Glauber dynamics of the Ising ferromagnet in a field on the rectangular lattice

Every site of the rectangular lattice (each site has 2 horizontal bonds and 2 vertical bonds) has a spin + or −. A configuration's weight has a factor 2 per horizontal bond with equal spins, 4/3 per vertical bond with equal spins and 2 per +. At rate 1 each site is redrawn given the rest. Bound the generator's least nonzero decay rate Δ, for all large periodic systems whose sides are multiples of 6 cells.

All bounds and ranges are rounded outwards (lower limits down, upper ones up). The percentage width comes from the printed bounds.

Dobrushin's bound. A one-site difference between two coupled copies heals at rate 1. It spreads to a neighbour no faster than its influence, the total variation by which it changes that neighbour's law. So Δ ≥ 1 − Σ influence. Throughout, outside neighbours are treated as independent, even if shared or adjacent, which only adds cases. A site's law, as one neighbour (the partner) changes, with one row for each value of its odds:
other neighbours | odds +:− without the partner | P(+) if the partner is +, − | influence
horizontal bond:
horizontal +, vertical ++ | 64:9 | 128/137, 32/41 | 864/5617
horizontal +, vertical +− | 4:1 | 8/9, 2/3 | 2/9
horizontal +, vertical −− | 9:4 | 9/11, 9/17 | 54/187
horizontal −, vertical ++ | 16:9 | 32/41, 8/17 | 216/697
horizontal −, vertical +− | 1:1 | 2/3, 1/3 | 1/3
horizontal −, vertical −− | 9:16 | 9/17, 9/41 | 216/697
vertical bond:
horizontal ++, vertical + | 32:3 | 128/137, 8/9 | 56/1233
horizontal ++, vertical − | 6:1 | 8/9, 9/11 | 7/99
horizontal +−, vertical + | 8:3 | 32/41, 2/3 | 14/123
horizontal +−, vertical − | 3:2 | 2/3, 9/17 | 7/51
horizontal −−, vertical + | 2:3 | 8/17, 1/3 | 7/51
horizontal −−, vertical − | 3:8 | 1/3, 9/41 | 14/123
Here 1 − (2·1/3 + 2·7/51) gives Δ ≥ 1/17.

Pairs. Minus the generator is a sum H of projectors hₓ = 1 − (conditional average over site x), which commute unless adjacent, so H² ≥ H + Σ{h,h′} over bonds. Also {h,h′} ≥ −c(h + h′), with c the two sites' maximal correlation given the rest. The largest distinct values:
bond | their odds without each other | joint weights | c²
horizontal | 1:1, 1:1 | [[2,1], [1,2]] | 3²/(3·3·3·3) = 1/9
vertical | 3:2, 3:2 | [[18,9], [9,8]] | 63²/(27·17·27·17) = 49/2601
So the largest c on each bond equals the largest influence, and this gains nothing on Dobrushin.

The coefficient of h may depend on the other sites, which h leaves alone. An exact check shows {h,h′} + ah + a′h′ ≥ 0 with these a, listed by the site's odds without its partner, for partner +, −:
vertical bond: 32:3 → 0.05, 0.03; 6:1 → 0.08, 0.04; 8:3 → 0.14, 0.06; 3:2 → 0.19, 0.08; 3:8 → 0.19, 0.12; 2:3 → 0.22, 0.09
horizontal bond: 64:9 → 0.35, 0.06; 4:1 → 0.35, 0.12; 9:4 → 0.36, 0.2; 16:9 → 0.46, 0.18; 9:16 → 0.44, 0.28; 1:1 → 0.43, 0.26
Over its bonds, a site's a add up, for example, to 0.03 + 0.08 + 2·0.35 = 0.81 amid horizontal ++, vertical +−; 2·0.14 + 0.06 + 0.46 = 0.8 amid horizontal +−, vertical ++; 0.06 + 0.19 + 0.12 + 0.43 = 0.8 amid horizontal +−, vertical +−; 2·0.04 + 2·0.36 = 0.8 amid horizontal ++, vertical −−; 2·0.08 + 0.2 + 0.44 = 0.8 amid horizontal +−, vertical −−; 2·0.22 + 2·0.18 = 0.8 amid horizontal −−, vertical ++; 0.19 + 0.09 + 2·0.26 = 0.8 amid horizontal −−, vertical +−. The largest possible sum is 0.81, so Δ ≥ 0.19.

Clusters. A semidefinite program shares the products in H² among the bonds and the connected sets of k sites, so that each set's Σb{h,h′} + Σah is ≥ 0 for every boundary. Then Δ ≥ 1 − Σa, summed over the sets that contain a site.
k | shapes | boundary cases | Δ ≥ (each a constant) | Δ ≥ (each a depends on the neighbours) | unknowns in the latter | seconds
2 | 2 | 42 | 0.0588 | 0.217 | 24 | 0.04
3 | 3 | 312 | 0.103 | 0.279 | 113 | 0.5
4 | 9 | 2428 | 0.142 | 0.334 | 359 | 26
Without the positive products of non-neighbours, k = 4 gives 0.242.

Upper bound. Δ ≤ ⟨H²⟩/⟨H⟩ for any test function. Take Σεₓuₓ, with u = 1, −1 on +, − and ε of one sign. With dₓ = hₓuₓ, the ratio is 1 + 2Σ_bonds Re(ε*ε′)⟨dd′⟩/Σ_sites |ε|²⟨d²⟩. Each average lies between its extremes over all boundary conditions of a surrounding patch:
patch | ⟨d²⟩ | ⟨dd′⟩ horizontal | ⟨dd′⟩ vertical | Δ ≤
8 sites (0.02 s) | 0.351 to 0.724 | −0.21 to −0.064 | −0.0837 to −0.0209 | 0.766
10 sites (0.02 s) | 0.363 to 0.65 | −0.184 to −0.066 | −0.0759 to −0.0214 | 0.732
14 sites (0.04 s) | 0.373 to 0.576 | −0.152 to −0.068 | −0.0585 to −0.0231 | 0.684
20 sites (0.7 s) | 0.379 to 0.491 | −0.117 to −0.072 | −0.0442 to −0.0244 | 0.608
Per cell, the last is 1 + (−2·0.072 − 2·0.0244)/(0.491). So 0.334 ≤ Δ ≤ 0.608, a width of 45% of the upper bound.